Critical couplings of the tail 1/r⁵ with interior r² in two dimensions, from Birman–Schwinger traces

In the continuum in two dimensions, H = −∇² − g v(r) (ħ = 1, mass ½), with v(r) = r² for r < 1 and v(r) = 1/r⁵ beyond. Bound states with |m| = 1 appear at couplings g₁ < g₂ < …. Bound the first two from the sums Tₙ = Σⱼ gⱼ⁻ⁿ, then repeat for |m| = 2 and for |m| = 3.

Bounds are rounded outwards (lower ones down, upper ones up). Percentages come from the printed numbers.

At zero energy and r < 1 the radial function is r f, with f″ + 3f′/r = −g v f and f(0) = 1, and for r > 1 the decaying radial function is h/r, with h″ − h′/r = −g v h and h(∞) = 1. They match when the Jost function D(g) = f h + (f′h − f h′)/2, at r = 1, vanishes. In f = Σ(−g)ⁿfₙ and h = Σ(−g)ⁿhₙ, each order multiplies by v and then turns r^p into r^(p+2)/((p + 2)(p + 4)) inside, and r^(−p) into r^(2−p)/((p − 2)p) outside. With D = Σ(−g)ⁿdₙ:

f₁ = r⁴/24 and h₁ = 1/(15r³), so at r = 1, f₁ = 1/24, f₁′ = 1/6, h₁′ = −1/5
d₁ = 1/8 + 1/6 = 7/24 ≈ 0.2916667
f₂ = r⁸/1920 and h₂ = 1/(720r⁶), so at r = 1, f₂ = 1/1920, f₂′ = 1/240, h₂′ = −1/120
d₂ = 1/384 + 1/80 + 1/180 = 119/5760 ≈ 0.02065972
f₃ = r¹²/322560 and h₃ = 1/(71280r⁹), so at r = 1, f₃ = 1/322560, f₃′ = 1/26880, h₃′ = −1/7920
d₃ = 1/46080 + 13/57600 + 1/2880 + 1/12960 = 1393/2073600 ≈ 0.0006717785
d₄ = 27611/2189721600, d₅ = 8113/52553318400

Decimals are shown rounded, and later steps use unrounded values. D is the determinant Π(1 − g/gⱼ) of a positive kernel, so T₁ = d₁, T₂ = d₁T₁ − 2d₂, and so on by Newton's identities:

T₂ = 49/576 − 119/2880 = 7/160 = 0.04375
T₃ = 49/3840 − 833/138240 + 1393/691200 = 7/800 = 0.00875
T₄ = 49/19200 − 833/921600 + 9751/49766400 − 27611/547430400 = 2273/1267200 ≈ 0.001793718
T₅ ≈ 0.0003688798

Positivity means Tₙ^(−1/n) < g₁ < Tₙ₋₁/Tₙ. By Bonferroni's inequalities, the first zero of D cut off at order n is a lower bound for odd n and an upper one for even n. A validated node count gives 4.8599481 < g₁ < 4.8599482, and brackets give each printed bound's relative error, from the middle of that interval.

n | Tₙ^(−1/n) | Tₙ₋₁/Tₙ | zero at order n
1 | 3.42 (30%) | none | 3.42 (30%)
2 | 4.780 (1.6%) | 6.67 (37%) | 5.87 (21%)
3 | 4.8528 (0.15%) | 5.00 (2.9%) | 4.812 (0.99%)
4 | 4.85916 (0.016%) | 4.879 (0.39%) | 4.8630 (0.063%)
5 | 4.859851 (0.0020%) | 4.8627 (0.057%) | 4.85982 (0.0026%)

Four traces also define a 2×2 Ritz problem, (T₁ − gT₂)(T₃ − gT₄) = (T₂ − gT₃)², or g² − (60980/831)g + 92400/277 = 0. Its roots G₁ ≈ 4.8688 and G₂ ≈ 68.513 give g₁ ≤ 4.8688, 2.2 times closer than T₃/T₄, and g₂ ≤ 68.6. Taking G₂⁻⁴ ≈ 4.54×10⁻⁸ out of T₄ raises that trace's bound from 4.859162 to g₁ ≥ 4.859193, which removes 3.9% of its error. Taking G₁⁻² ≈ 0.042185 out of T₂ gives g₂ ≥ 25.2, which is 18% below the node count's g₂ ≈ 30.862.

For |m| = 2, the divisors are (p + 2)(p + 6) and (p − 2)(p + 2), and D = f h + (f′h − f h′)/4:
f₁ = r⁴/32 and h₁ = 1/(21r³), so at r = 1, f₁ = 1/32, f₁′ = 1/8, h₁′ = −1/7
d₁ = 1/16 + 1/12 = 7/48 ≈ 0.1458333
f₂ = r⁸/3072 and h₂ = 1/(1260r⁶), so at r = 1, f₂ = 1/3072, f₂′ = 1/384, h₂′ = −1/210
d₂ = 1/1024 + 11/2688 + 1/504 = 65/9216 ≈ 0.007052951
f₃ = r¹²/589824 and h₃ = 1/(147420r⁹), so at r = 1, f₃ = 1/589824, f₃′ = 1/49152, h₃′ = −1/16380
d₃ = 1/147456 + 5/86016 + 1/11520 + 1/45360 = 1153/6635520 ≈ 0.0001737618
d₄ ≈ 2.614785×10⁻⁶
T₂ = 49/2304 − 65/4608 = 11/1536 ≈ 0.007161458
T₃ = 77/73728 − 455/442368 + 1153/2211840 = 11/20480 ≈ 0.0005371094
T₄ = 77/983040 − 715/14155776 + 8071/318504960 − 173227/16562257920 = 8731/204472320 ≈ 0.00004270016
Then g² − (3738400/27181)g + 3860480/2471 = 0, so 12.370 ≤ g₁ ≤ 12.50 and, from T₂, 36.3 ≤ g₂ ≤ 125.1.

For |m| = 3, the divisors are (p + 2)(p + 8) and (p − 2)(p + 4), and D = f h + (f′h − f h′)/6:
f₁ = r⁴/40 and h₁ = 1/(27r³), so at r = 1, f₁ = 1/40, f₁′ = 1/10, h₁′ = −1/9
d₁ = 1/24 + 1/18 = 7/72 ≈ 0.09722222
f₂ = r⁸/4480 and h₂ = 1/(1944r⁶), so at r = 1, f₂ = 1/4480, f₂′ = 1/560, h₂′ = −1/324
d₂ = 1/1920 + 13/6480 + 1/972 = 553/155520 ≈ 0.003555813
f₃ = r¹²/967680 and h₃ = 1/(262440r⁹), so at r = 1, f₃ = 1/967680, f₃′ = 1/80640, h₃′ = −1/29160
d₃ = 1/322560 + 17/725760 + 1/29160 + 1/104976 = 2363/33592320 ≈ 0.00007034346
d₄ = 42667/48372940800
T₂ = 49/5184 − 553/77760 = 91/38880 ≈ 0.002340535
T₃ = 637/2799360 − 3871/11197440 + 2363/11197440 = 13/139968 ≈ 0.00009287837
T₄ = 91/10077696 − 50323/6046617600 + 16541/2418647040 − 42667/12093235200 = 3037/755827200 ≈ 4.018114×10⁻⁶
Then g² − (5091660/22867)g + 8028720/1759 = 0, so 22.336 ≤ g₁ ≤ 22.85 and, from T₂, 48.5 ≤ g₂ ≤ 200.

In these two cases node counts give g₁ ≈ 12.386 and 22.410, and g₂ ≈ 47.926 and 67.739, so g₂/g₁ goes from 6.35 to 3.87 and 3.02. Bargmann's 1/T₁ now falls short of g₁ by 45% and 54%, and T₂^(−1/2) by 4.6% and 7.8%. Since 22.85 < 25.2, the first |m| = 3 level binds before the second |m| = 1 level.